Band minimum with Raman-type spin–orbit coupling, in a hexagonal lattice with plane group p6mm

A spin-½ particle in the infinite plane has H = p² + 0.3 p₁σy + 0.05 σz + V, where p₁ and p₂ are the components of −i∇ along ∇x and across it (on the side of ∇y), and

V = −C₁ + 0.4 C₂
C₁ = cos(2x − y) + cos(x − 2y) + cos(x + y)
C₂ = cos(3x − 2y) + cos(3x − y) + cos(2x − 3y) + cos(2x + y) + cos(x − 3y) + cos(x + 2y)

The coordinates are the phases bᵢ·r of the cell's reciprocal basis, so ∇² = ∂x² + ∂x∂y + ∂y², with energies in units of ħ²b₁²/2m. Reciprocal vectors G = (h, j) have integer entries, and |G|² = h² + hj + j². Bound its least energy E₁ over all Bloch vectors.

Bounds are rounded outwards (lower ones down, upper ones up), and squared distances are rounded up. Percentages come from the printed numbers.

Term by term V ≥ −(1×3 + 0.4×6) = −5.4, and subdividing the cell proves V ≥ v = −4.21. First bound E₀, the least energy of p² + V, whose eigenfunction is positive and so fully symmetric.

function | t = p² | mean square
f₁ = 1 | 0 | 1
f₂ = cos x + cos y + cos(x − y) | 1 | 3/2
f₃ = cos(2x − y) + cos(x − 2y) + cos(x + y) | 3 | 3/2
f₄ = cos 2x + cos 2y + cos(2x − 2y) | 4 | 3/2
f₅ = cos(3x − 2y) + cos(3x − y) + cos(2x − 3y) + cos(2x + y) + cos(x − 3y) + cos(x + 2y) | 7 | 3
f₆ = cos 3x + cos 3y + cos(3x − 3y) | 9 | 3/2
f₇ = cos(4x − 2y) + cos(2x − 4y) + cos(2x + 2y) | 12 | 3/2
f₈ = cos(4x − 3y) + cos(4x − y) + cos(3x − 4y) + cos(3x + y) + cos(x − 4y) + cos(x + 3y) | 13 | 3
f₉ = cos 4x + cos 4y + cos(4x − 4y) | 16 | 3/2
f₁₀ = cos(5x − 3y) + cos(5x − 2y) + cos(3x − 5y) + cos(3x + 2y) + cos(2x − 5y) + cos(2x + 3y) | 19 | 3

C₁f₁ = f₃
C₂f₁ = f₅
Vf₁ = −f₃ + 0.4 f₅
C₁f₃ = (3/2) f₁ + f₃ + f₆ + (1/2) f₇
C₂f₃ = f₂ + f₄ + (1/2) f₅ + (1/2) f₈ + f₉ + (1/2) f₁₀
Vf₃ = −1.5 f₁ + 0.4 f₂ − f₃ + 0.4 f₄ + 0.2 f₅ − f₆ − 0.5 f₇ + 0.2 f₈ + 0.4 f₉ + 0.2 f₁₀

Orthogonal to f₁ and f₃, p² + V ≥ t + v ≥ 1 − 4.21 = −3.21. So E = −3.246 is a lower bound if the Schur complement of p² + V − E on f₁ and f₃ is nonnegative. Each other function lowers that by at most the product of its couplings over t + v − E, which leaves [[a, b], [b, c]], with
a = 3.246 − 0.48/6.036 ≥ 3.1664
c = 7.869 − 0.24/0.036 − 0.24/3.036 − 0.12/6.036 − 1.5/8.036 − 0.375/11.036 − 0.12/12.036 − 0.24/15.036 − 0.12/18.036 ≥ 0.8501
|b| = |−1.5 − 0.24/6.036| ≤ 1.5398
As a > 0 and ac ≥ b², E₀ ≥ −3.246. From above, f₁ + u f₃ has energy (−3 u + 3 u²)/(1 + 1.5 u²), and u = 0.39 gives E₀ ≤ −0.581. More functions give −0.83570 ≤ E₀ ≤ −0.83569.

Without V the least energy is min [p² − √(0.09 p² + 0.0025)] = −0.05, so E₁ ≥ −4.2600. Multiplying the minimizing spinor plane wave by that eigenfunction gives E₁ ≤ E₀ − 0.05 ≤ −0.8856. Completing squares, H = (p₁ + 0.15σy)² + p₂² − 0.0225 + 0.05σz + V. A gauge field, even a matrix one, can't bring the kinetic energy below that of the spinor's modulus, so this diamagnetic inequality gives E₁ ≥ E₀ − 0.0225 − 0.05 ≥ −0.9082. Or give a share s of p² to the spin terms and the rest to V, and add the two parts' least energies. These rows include the best of s = 0.1, 0.2, …, 0.9:

s | spin part ≥ | lattice part ≥ | E₁ ≥
0.1 | −0.2278 | −0.9465 | −1.1743
0.3 | −0.0834 | −1.2263 | −1.3097

V's symmetries that keep the two axes, with the spin turned to match and time reversed for each reflection, leave 1/4 of the zone, a quadrilateral with corners Γ = (0, 0), M = (1/2, 0), K = (1/3, 1/3) and K′ = (−1/3, 2/3). Keep 374 spinor waves, and use H ≥ p² − 0.3 |p| − 4.26 on the rest, with |p| ≥ |G| − max |k|, in a Schur complement at energy 0.4, to get a lower matrix. Cut the domain into cells, and let μ be the lower matrix's least eigenvalue at k, which is at most the lowest band there. For any point c, μ − |k − c|² is concave in k, so its least value at the corners bounds the whole cell. With rounded entries, eight triangles give E₁ ≥ −0.9257:

corners | μ there | c | squared distance to c | least difference
(−1/6, 1/3), (−1/12, 5/12), K′ | −0.8754, −0.8618, −0.8386 | (−0.21, 0.43) | 0.0071, 0.0146, 0.0421 | −0.8825
(−1/6, 1/3), (1/6, 1/6), (−1/12, 5/12) | −0.8754, −0.8811, −0.8618 | (0.01, 0.24) | 0.0235, 0.0185, 0.0235 | −0.8996
Γ, (1/6, 1/6), (−1/6, 1/3) | −0.9002, −0.8811, −0.8754 | (0.01, 0.12) | 0.0157, 0.0341, 0.0391 | −0.9159
Γ, (1/4, 0), (1/6, 1/6) | −0.9002, −0.8874, −0.8811 | (0.07, 0.06) | 0.0127, 0.0252, 0.0311 | −0.9129
(1/6, 1/6), (0, 1/2), K′ | −0.8811, −0.8516, −0.8386 | (−0.04, 0.37) | 0.0421, 0.0237, 0.0871 | −0.9257
(1/6, 1/6), K, (0, 1/2) | −0.8811, −0.8386, −0.8516 | (0.14, 0.27) | 0.0087, 0.0537, 0.0403 | −0.8923
(1/6, 1/6), M, K | −0.8811, −0.8625, −0.8386 | (0.3, 0.12) | 0.0138, 0.0304, 0.0538 | −0.8949
(1/4, 0), M, (1/6, 1/6) | −0.8874, −0.8625, −0.8811 | (0.3, 0.06) | 0.0091, 0.0316, 0.0150 | −0.8965

Ritz's value at Γ gives E₁ ≤ −0.900106. The slack is the distance to the best upper bound, as a share of E₀ − E₁ ≈ 0.0644. Now bisect the worst cell repeatedly, each half keeping its parent's bound if that is better. Here the corner values and distances aren't rounded.

method | E₁ ≥ | slack | time
diamagnetic | −0.9082 | 13% | –
sharing, s = 0.1 | −1.1743 | 426% | –
two triangles | −0.9740 | 115% | 0.3 s
eight triangles | −0.9242 | 37% | 1.8 s
30 triangles | −0.90026 | 0.24% | 8.8 s
120 triangles | −0.900107 | 0.0016% | 34 s

So −0.900107 ≤ E₁ ≤ −0.900106. The spin terms gain between 1.28 and 1.29 times what they do without V. At other couplings:

spin–orbit terms times | E₀ − E₁ | without V | a near-best k
0.5 | [0.0535, 0.0536] | 0.0500 | (0, 0)
1 | [0.0644, 0.0645] | 0.0500 | (0, 0)
1.5 | [0.0829, 0.0830] | 0.0630 | (0, 0)